Ground-state bootstrap of a soft mode with three components

On the whole of ℝ³, with ħ = 1, H = ½(p_x² + p_y² + p_z²) + V and
  V = (x² + y² + z²) − 0.25(x² + y² + z²)² − 3(x²y² + x²z² + y²z²) + 0.5(x² + y² + z²)³ + 2xy.
Bound the ground energy E₀ on both sides.

Bounds, including derived ones, are rounded outwards (lower ones down, upper ones up). Widths and growth factors come from the printed numbers, and keep two significant digits.

Expanded, V = 0.5x⁶ + 1.5x⁴y² + 1.5x⁴z² + 1.5x²y⁴ + 3x²y²z² + 1.5x²z⁴ + 0.5y⁶ + 1.5y⁴z² + 1.5y²z⁴ + 0.5z⁶ − 0.25x⁴ − 3.5x²y² − 3.5x²z² − 0.25y⁴ − 3.5y²z² − 0.25z⁴ + x² + 2xy + y² + z². The ground state is invariant under z → −z, (x, y) → (−x, −y) and (x, y) → (y, x). The partial derivatives of V are
  V_x = 3x⁵ + 6x³y² + 6x³z² + 3xy⁴ + 6xy²z² + 3xz⁴ − x³ − 7xy² − 7xz² + 2x + 2y
  V_y = 3x⁴y + 6x²y³ + 6x²yz² + 3y⁵ + 6y³z² + 3yz⁴ − 7x²y − y³ − 7yz² + 2x + 2y
  V_z = 3x⁴z + 6x²y²z + 6x²z³ + 3y⁴z + 6y²z³ + 3z⁵ − 7x²z − 7y²z − z³ + 2z
Stationarity, ⟨[H, O]⟩ = 0, gives
  O = xp_x: ⟨p_x²⟩ = 3⟨x⁶⟩ + 6⟨x⁴y²⟩ + 6⟨x⁴z²⟩ + 3⟨x²y⁴⟩ + 6⟨x²y²z²⟩ + 3⟨x²z⁴⟩ − ⟨x⁴⟩ − 7⟨x²y²⟩ − 7⟨x²z²⟩ + 2⟨x²⟩ + 2⟨xy⟩
  O = zp_z: ⟨p_z²⟩ = 3⟨x⁴z²⟩ + 6⟨x²y²z²⟩ + 6⟨x²z⁴⟩ + 3⟨y⁴z²⟩ + 6⟨y²z⁴⟩ + 3⟨z⁶⟩ − 7⟨x²z²⟩ − 7⟨y²z²⟩ − ⟨z⁴⟩ + 2⟨z²⟩
So E₀ = ⟨ε⟩, with ε = 2x⁶ + 6x⁴y² + 6x⁴z² + 6x²y⁴ + 12x²y²z² + 6x²z⁴ + 2y⁶ + 6y⁴z² + 6y²z⁴ + 2z⁶ − 0.75x⁴ − 10.5x²y² − 10.5x²z² − 0.75y⁴ − 10.5y²z² − 0.75z⁴ + 2x² + 4xy + 2y² + 2z².

Every state has ⟨O†O⟩ ≥ 0, and the ground state also has ⟨O†[H, O]⟩ ≥ 0, as O cannot lower its energy. For O = ∂_x + W, with a polynomial W, these are ⟨P⟩ ≥ 0 and ⟨N⟩ ≥ 0, where
  P = xV_x + W² − W_x, N = ½V_xx − 2WV_x + 0.5|∇W|², and likewise in the other variables.

From below:
  O = ∂_x + 1.2x + 0.86y + 0.69x³ − 0.31x²y − 0.17xy² + 0.02xz² − 0.28y³ − 0.24yz²: P₁ = 3.4761x⁶ − 0.4278x⁵y + 5.8615x⁴y² + 6.0276x⁴z² − 0.281x³y³ − 0.3436x³yz² + 3.2025x²y⁴ + 6.142x²y²z² + 3.0004x²z⁴ + 0.0952xy⁵ + 0.0704xy³z² − 0.0096xyz⁴ + 0.0784y⁶ + 0.1344y⁴z² + 0.0576y²z⁴ + 0.656x⁴ + 0.4428x³y − 7.9412x²y² − 6.952x²z² − 0.9644xy³ − 0.5416xyz² − 0.4816y⁴ − 0.4128y²z² + 1.37x² + 4.684xy + 0.9096y² − 0.02z² − 1.2
  O = ∂_y + 0.86x + 1.2y − 0.28x³ − 0.17x²y − 0.31xy² − 0.24xz² + 0.69y³ + 0.02yz²: P₂ = 0.0784x⁶ + 0.0952x⁵y + 3.2025x⁴y² + 0.1344x⁴z² − 0.281x³y³ + 0.0704x³yz² + 5.8615x²y⁴ + 6.142x²y²z² + 0.0576x²z⁴ − 0.4278xy⁵ − 0.3436xy³z² − 0.0096xyz⁴ + 3.4761y⁶ + 6.0276y⁴z² + 3.0004y²z⁴ − 0.4816x⁴ − 0.9644x³y − 7.9412x²y² − 0.4128x²z² + 0.4428xy³ − 0.5416xyz² + 0.656y⁴ − 6.952y²z² + 0.9096x² + 4.684xy + 1.37y² − 0.02z² − 1.2
  O = ∂_z + 1.4z − 0.24x²z + 0.09xyz − 0.24y²z + 0.63z³: P₃ = 3.0576x⁴z² − 0.0432x³yz² + 6.1233x²y²z² + 5.6976x²z⁴ − 0.0432xy³z² + 0.1134xyz⁴ + 3.0576y⁴z² + 5.6976y²z⁴ + 3.3969z⁶ − 7.672x²z² + 0.252xyz² − 7.672y²z² + 0.764z⁴ + 0.24x² − 0.09xy + 0.24y² + 2.07z² − 1.4
  ε − 0.495P₁ − 0.495P₂ − 0.495P₃ = 0.2405225x⁶ + 0.164637x⁵y + 1.51332x⁴y² + 1.436298x⁴z² + 0.27819x³y³ + 0.156618x³yz² + 1.51332x²y⁴ + 2.8883865x²y²z² + 1.665978x²z⁴ + 0.164637xy⁵ + 0.156618xy³z² − 0.046629xyz⁴ + 0.2405225y⁶ + 1.436298y⁴z² + 1.665978y²z⁴ + 0.3185345z⁶ − 0.836328x⁴ + 0.258192x³y − 2.638212x²y² − 3.056784x²z² + 0.258192xy³ + 0.411444xyz² − 0.836328y⁴ − 3.056784y²z² − 1.12818z⁴ + 0.752798x² − 0.59261xy + 0.752798y² + 0.99515z² + 1.881
This is 1.8 plus a sum of squares, whose exact Gram blocks have sizes 4, 8 and 5.
Hence E₀ ≥ 1.8.

Give weight 1 to x, y and z and weight 3 to each momentum. Both conditions, for all O up to a total weight, and stationarity, for products of two such O, form a semidefinite program in the moments. Its least and greatest ⟨H⟩ bound E₀, and its duals are checked exactly. The width between the bounds is relative to the zero-point energy, E₀ − min V ≈ 2.82.

constraints | free moments | lower | upper | width | seconds
⟨V⟩ with position moments only | 19 | −0.7366 | none | — | 0.06
weight 3, without ⟨O†[H, O]⟩ ≥ 0 | 19 | 1.84 | none | — | 0.08
weight 3 (23 operators) | 25 | 1.84 | 3.30 | 0.52 | 0.2
weight 4 (47 operators) | 56 | 1.98 | 2.29 | 0.11 | 0.4
weight 5 (86 operators) | 100 | 2.0832 | 2.114 | 0.011 | 1
weight 6 (150 operators) | 160 | 2.08749 | 2.0894 | 6.8×10⁻⁴ | 8
weight 7 (249 operators) | 254 | 2.0878759 | 2.0878845 | 3.0×10⁻⁶ | 42

Trial states give E₀ ≤ 2.176 (Hartree product) and E₀ ≤ 2.0878783 (24 oscillator states a variable). The bootstrap's upper bound passes the first at weight 5.

With constraints left out at weight 5, each bound's distance from the opposite end of the best interval, [2.0878759, 2.0878783], grows by the factor in brackets:

restriction | lower | upper
momenta appear in no product | 2.062 (×5.5) | 3.10 (×39)
no O above weight 3 mixes three variables | 2.0815 (×1.4) | 2.134 (×1.8)
⟨O†O⟩ only without momenta | 0.97 (×240) | 2.74 (×25)
⟨O†[H, O]⟩ ≥ 0 only to weight 4, stationarity kept | 2.0831 (×1.0) | 2.19 (×3.9)
no O of weight 5 acts on x or y | 2.003 (×18) | 2.28 (×7.4)

The same constraints bound other means. The further columns are uncertified.

mean of | certified at weight 5 | a loose optimum at weight 3, without ⟨O†[H, O]⟩ ≥ 0 | Hartree product state
x² | [0.2919, 0.3018] | 0.3165 | 0.27
z² | [0.2685, 0.2749] | 0.30 | 0.27
xy | [−0.092, −0.080] | −0.084 | 0 within 10⁻⁴
y²z² | [0.0754, 0.0799] | 0.11 | 0.073
x⁴ | [0.218, 0.229] | 0.2517 | 0.19
p_x² | [0.984, 1.010] | 0.91 | 0.97

The loose optimum has ⟨x⁴⟩/⟨x²⟩² = 2.51, while the true ratio is in [2.39, 2.69]. The variance of z is at least 0.268, so the dipole sum rule makes its polarizability at least 4 × 0.268² ≥ 0.287. The harmonic approximation min V + ½Σω, with min V ≈ −0.737 and ω ≈ 1.97, 3.38, 3.66, gives 3.768, which is provably too high.